Bazley's matrices for the lowest Dᵒ state of two particles of masses 5/4 and 1 around a charge 2

In the continuum, with a fixed nucleus, in units of 1/2 bohr and 4 hartree,
H = 0.4p₁² + p₂²/2 − 1/r₁ − 1/r₂ + 1/(2r₁₂).
Bound E, the bottom of the spectrum with L = 2 and odd parity.

Final and intermediate bounds are rounded outwards (lower ones down, upper ones up), with their coefficients rounded in the safe direction. Gaps come from the printed bounds.

1. No repulsion. The lowest Dᵒ levels Eₖ are −61/288 (2p3d), −7/36 (3d2p), −3/16 (2p4d) and −141/800 (2p5d), with the continuum at −5/32, so E ≥ −0.21181. The radial functions, before normalizing, are
2p of particle 1: r·e^(−5r/8); 3d of particle 1: r²e^(−5r/12); 3d of particle 2: r²e^(−r/3); 2p of particle 2: r·e^(−r/2); 4d of particle 2: (12r² − r³)e^(−r/4).

2. The matrix B of r₁₂. With x < y the two radii, r₁₂'s Legendre series contains (x²/(3y) + y)P₀, (x³/(5y²) − x)P₁, (x⁴/(7y³) − x²/(3y))P₂ and (x⁵/(9y⁴) − x³/(5y²))P₃. Call the radial integrals Dₖ. For example, particle 1's 2p cloud, spherically averaged, lies at a mean distance r + 6.4/r − (6.4/r + 4 + r + 5r²/48)e^(−5r/4) from a point at radius r.
B₁₁ = D₀ − D₂/5 ≈ 11.3094, with D₀ ≈ 11.2042, D₂ ≈ −0.5260
B₁₂ = D₁/5 − 3D₃/35 ≈ −0.371584, with D₁ ≈ −1.917903, D₃ ≈ −0.139956
B₂₂ = D₀ − D₂/5 ≈ 9.88534, with D₀ ≈ 9.73572, D₂ ≈ −0.74808
B₁₃ = D₀ − D₂/5 ≈ −3.19695, with D₀ ≈ −3.21288, D₂ ≈ −0.07963
B₂₃ = D₁/5 − 3D₃/35 ≈ −0.165191, with D₁ ≈ −0.855732, D₃ ≈ −0.069477
B₃₃ = D₀ − D₂/5 ≈ 21.4620, with D₀ ≈ 21.3964, D₂ ≈ −0.3280

3. Projecting the repulsion. On any span of these states, 1/(2r₁₂) ≥ B⁻¹/2 by Cauchy–Schwarz, while states outside it keep at least the next bare level. With 2p3d alone, B₁₁ ≤ 11.310 gives E ≥ min(−61/288 + 1/(2·11.310), −7/36) = −7/36 ≥ −0.19445.
For more states, let M = 2B + diag(1/(Eₖ − e)). By Sylvester's law of inertia, the projected operator has as many levels below e as there are Eₖ < e, less the number of M's negative pivots. Each M below comes from the rounded B, and its pivots have the same signs with the exact B.
With 3d2p added, at e = −0.1875, above two bare levels, M ≈ [−18.5241, −0.743168; −0.743168, −124.22932] has pivots −18.5, −124. So E ≥ −0.1875, where the unprojected 2p4d stops it.
With 2p4d added, at e = −0.17625, above three bare levels, M ≈ [−5.5062, −0.743168, −6.39390; −0.743168, −35.19115, −0.330382; −6.39390, −0.330382, −45.9649] has pivots −5.51, −35.1, −38.5. So E ≥ −0.17625, where the unprojected 2p5d stops it.

4. A trial state. Couple the orbitals r·e^(−7r) (p) and r²e^(−2r) (d), which have ⟨p²⟩ = 49 and 4, and ⟨1/r⟩ = 7/2 and 2/3.
The first has the potential 1/r − (1/r + 21/2 + 49r + 343r²/3)e^(−14r), which over the second's radial density (1024r⁶/45)e^(−4r) gives F⁰ ≈ 2/3 − 0.000080 − 0.000281 − 0.000510 − 0.000529 ≈ 0.665267. Slater's other integral is F² ≈ 0.072543, and 1/r₁₂ gives F⁰ − F²/5 ≈ 0.650758.
Multiplying the exponents by t gives ⟨H⟩ ≤ 21.6t² − 3.841287t, whose minimum at t ≈ 0.08892 proves E ≤ −0.17078.

Result: −0.17625 ≤ E ≤ −0.17078. Relative to the trial energy's rise above step 1, 0.04103, the gaps are 57.7% (one state), 40.8% (two states) and 13.3% (three states). Removing the outer particle within this sector takes between 0.0581 and 0.08 hartrees.

Second case. With a fixed nucleus, in units of 1/3 bohr and 9 hartree,
H = 0.4p₁² + p₂²/2 − 1/r₁ − 1/r₂ + 1/(3r₁₂).

1. No repulsion. As in the last case.

2. The matrix B of r₁₂. As in the last case.

3. Projecting the repulsion. On any span of these states, 1/(3r₁₂) ≥ B⁻¹/3 by Cauchy–Schwarz, while states outside it keep at least the next bare level. With 2p3d alone, B₁₁ ≤ 11.310 gives E ≥ min(−61/288 + 1/(3·11.310), −7/36) = −7/36 ≥ −0.19445.
For more states, let M = 3B + diag(1/(Eₖ − e)).
With 3d2p added, at e = −0.1875, above two bare levels, M ≈ [−7.2147, −1.114752; −1.114752, −114.34398] has pivots −7.21, −114. So E ≥ −0.1875, where the unprojected 2p4d stops it.
With 2p4d added, at e = −0.18288, above three bare levels, M ≈ [−0.6433, −1.114752, −9.59085; −1.114752, −56.81592, −0.495573; −9.59085, −0.495573, −152.0642] has pivots −0.64, −54.9, −4.34. So E ≥ −0.18288.

4. A trial state. Couple the orbitals r·e^(−8r) (p) and r²e^(−3r) (d), which have ⟨p²⟩ = 64 and 9, and ⟨1/r⟩ = 4 and 1.
The first has the potential 1/r − (1/r + 12 + 64r + 512r²/3)e^(−16r), which over the second's radial density 388.8r⁶e^(−6r) gives F⁰ ≈ 1 − 0.0004115 − 0.0013467 − 0.0022854 − 0.0022161 = 0.9937403. Slater's other integral is F² ≈ 0.1687175, and 1/r₁₂ gives F⁰ − F²/5 ≈ 0.959997.
Multiplying the exponents by t gives ⟨H⟩ ≤ 30.1t² − 4.680001t, whose minimum at t ≈ 0.07774 proves E ≤ −0.18191.

Result: −0.18288 ≤ E ≤ −0.18191. Relative to the trial energy's rise above step 1, 0.0299, the gaps are 41.9% (one state), 18.7% (two states) and 3.2% (three states). Removing the outer particle within this sector takes between 0.2309 and 0.2397 hartrees.

Third case. With a fixed nucleus, in units of 1/4 bohr and 16 hartree,
H = 0.4p₁² + p₂²/2 − 1/r₁ − 1/r₂ + 1/(4r₁₂).

1. No repulsion. As in the last case.

2. The matrix B of r₁₂. As in the last case.

3. Projecting the repulsion. On any span of these states, 1/(4r₁₂) ≥ B⁻¹/4 by Cauchy–Schwarz, while states outside it keep at least the next bare level. With 2p3d alone, B₁₁ ≤ 11.310 gives E ≥ min(−61/288 + 1/(4·11.310), −7/36) = −7/36 ≥ −0.19445.
For more states, let M = 4B + diag(1/(Eₖ − e)).
With 3d2p added, at e = −0.18971, above two bare levels, M ≈ [−0.0204, −1.486336; −1.486336, −171.67666] has pivots −0.020, −63.4. So E ≥ −0.18971.
With 2p4d added, at e = −0.18957, above two bare levels, M ≈ [0.2646, −1.486336, −12.78780; −1.486336, −165.61022, −0.660764; −12.78780, −0.660764, 568.9398] has pivots 0.26, −174, −18.9. So E ≥ −0.18957.

4. A trial state. Couple the orbitals r·e^(−7r) (p) and r²e^(−3r) (d), which have ⟨p²⟩ = 49 and 9, and ⟨1/r⟩ = 7/2 and 1.
The first has the potential 1/r − (1/r + 21/2 + 49r + 343r²/3)e^(−14r), which over the second's radial density 388.8r⁶e^(−6r) gives F⁰ ≈ 1 − 0.000729 − 0.002296 − 0.003751 − 0.003501 = 0.989723. Slater's other integral is F² = 0.204529185, and 1/r₁₂ gives F⁰ − F²/5 ≈ 0.948817.
Multiplying the exponents by t gives ⟨H⟩ ≤ 24.1t² − 4.262795t, whose minimum at t ≈ 0.08844 proves E ≤ −0.18850.

Result: −0.18957 ≤ E ≤ −0.18850. Relative to the trial energy's rise above step 1, 0.02331, the gaps are 25.5% (one state), 5.2% (two states) and 4.6% (three states). Removing the outer particle within this sector takes between 0.516 and 0.534 hartrees.